Rydberg blockade on an 18-site patch of the maple-leaf lattice, at detuning Δ = −1

18 atoms sit on a triangular grid of spacing 1 (dots are empty):
   .   1   .   .
 2   3   .   .   .
   4   5   6   .
 .   7   8   9   .
  10   .  11  12
 .   .  13  14  15
   .  16  17   .
 .   .  18   .   .
A radius of 1.9 blockades 53 pairs. No such pair may be doubly excited. In units of half the Rabi frequency, H = −Σ σˣᵢ − Δk on the allowed configurations, where k counts excited atoms and Δ = −1. Bound the lowest energy E₀.

Bounds, including those on Hψ/ψ, ⟨k⟩ and the cliques' levels, are rounded outwards (lower ones down, upper ones up). Widths come from the printed bounds.

Keeping the blockade only inside the cliques {1,2,3,5}, {4,7,8,10}, {6,9}, {11,12,14,15}, {13,16,17,18} enlarges the space, which can only lower the energy. Each clique is then a superatom whose drive grows as √size, with lowest level −(−1 + √(1 + 4×4))/2 > −1.562 and −(−1 + √(1 + 4×2))/2 = −1, so E₀ ≥ −4×1.562 − 1 = −7.248.

Off-diagonal elements are ≤ 0, so E₀ ≥ min Hψ/ψ for any ψ > 0 (Barta). The N(k) configurations with k excitations leave at most F(k) atoms free to be excited. Take ψ = 0.41ᵏ. Then Hψ/ψ (last column) is lowest for an excited set that leaves the most free:
k | N | such a set | its free atoms | F | −k/0.41 + k − 0.41F ≥
0 | 1 | {} | {1…18} | 18 | −7.38
1 | 18 | {1} | {4,6…18} | 14 | −7.18
2 | 100 | {1,4} | {6,9,11…18} | 10 | −6.98
3 | 203 | {1,4,6} | {12…18} | 7 | −7.19
4 | 154 | {1,4,6,12} | {16,17,18} | 3 | −6.99
5 | 34 | {1,4,6,12,16} | {} | 0 | −7.2
So this ψ gives E₀ ≥ −7.38. From above, ψ = 0.35ᵏ weights the rows by N×0.1225ᵏ ≈ 1, 2.21, 1.50, 0.373, 0.0347, 0.000938. The unrounded weights give ⟨k⟩ ≥ 1.2648, so E₀ ≤ −(−1 + 2/0.35)⟨k⟩ ≤ −5.96.

Now let ψ be any function of k. Barta gives E₀ ≥ −7.13 if every ratio r(k) = ψ(k+1)/ψ(k) has F(k)r(k) ≤ 7.13 + k − k/r(k−1). Rounding each down:
  r(0) = 7.13/18 → 0.396
  r(1) = (7.13 + 1 − 1/0.396)/14 → 0.4
  r(2) = (7.13 + 2 − 2/0.4)/10 → 0.413
  r(3) = (7.13 + 3 − 3/0.413)/7 → 0.409
  r(4) = (7.13 + 4 − 4/0.409)/3 → 0.45
and finally 7.13 + 5 − 5/0.45 ≈ 1.0 ≥ 0. This is a tridiagonal eigenproblem with squared off-diagonals (k+1)F(k) = 18, 28, 30, 28, 15. Rayleigh's upper bound replaces F(k) by its mean (k+1)N(k+1)/N(k), giving 18, 2²×100/18 ≈ 22.2, 3²×203/100 ≈ 18.3, 4²×154/203 ≈ 12.1, 5²×34/154 ≈ 5.52.

Barta's and Rayleigh's bounds, each optimized separately, with parameters counted after symmetry and widths relative to the 6.0895 that driving provably gains:
  ψ(k), from the two tridiagonal eigenvalues (5 parameters): [−7.1215, −5.9772], 19%
  a factor per excited atom (18 parameters): [−7.0786, −6.0763], 16%
  × a function of k (22 parameters): [−6.5656, −6.0806], 8.0%
  × a factor per free atom (38 parameters, 0.2 s): [−6.1486, −6.0891], 0.98%
  × pair factors at distance 2 in the blockade graph (91 parameters, 1 s): [−6.1089, −6.0893], 0.32%
  eigenvector (all 510 configurations): [−6.0896, −6.0895]

Elsewhere ψ(k) gives [−3.74, −3.42] at Δ = −4, [−9.24, −7.52] at Δ = 0, [−15.39, −12.88] at Δ = 2 and [−100.75, −100.27] at Δ = 20. For large Δ the ends approach −5Δ − 15/Δ and −5Δ − 5.52/Δ.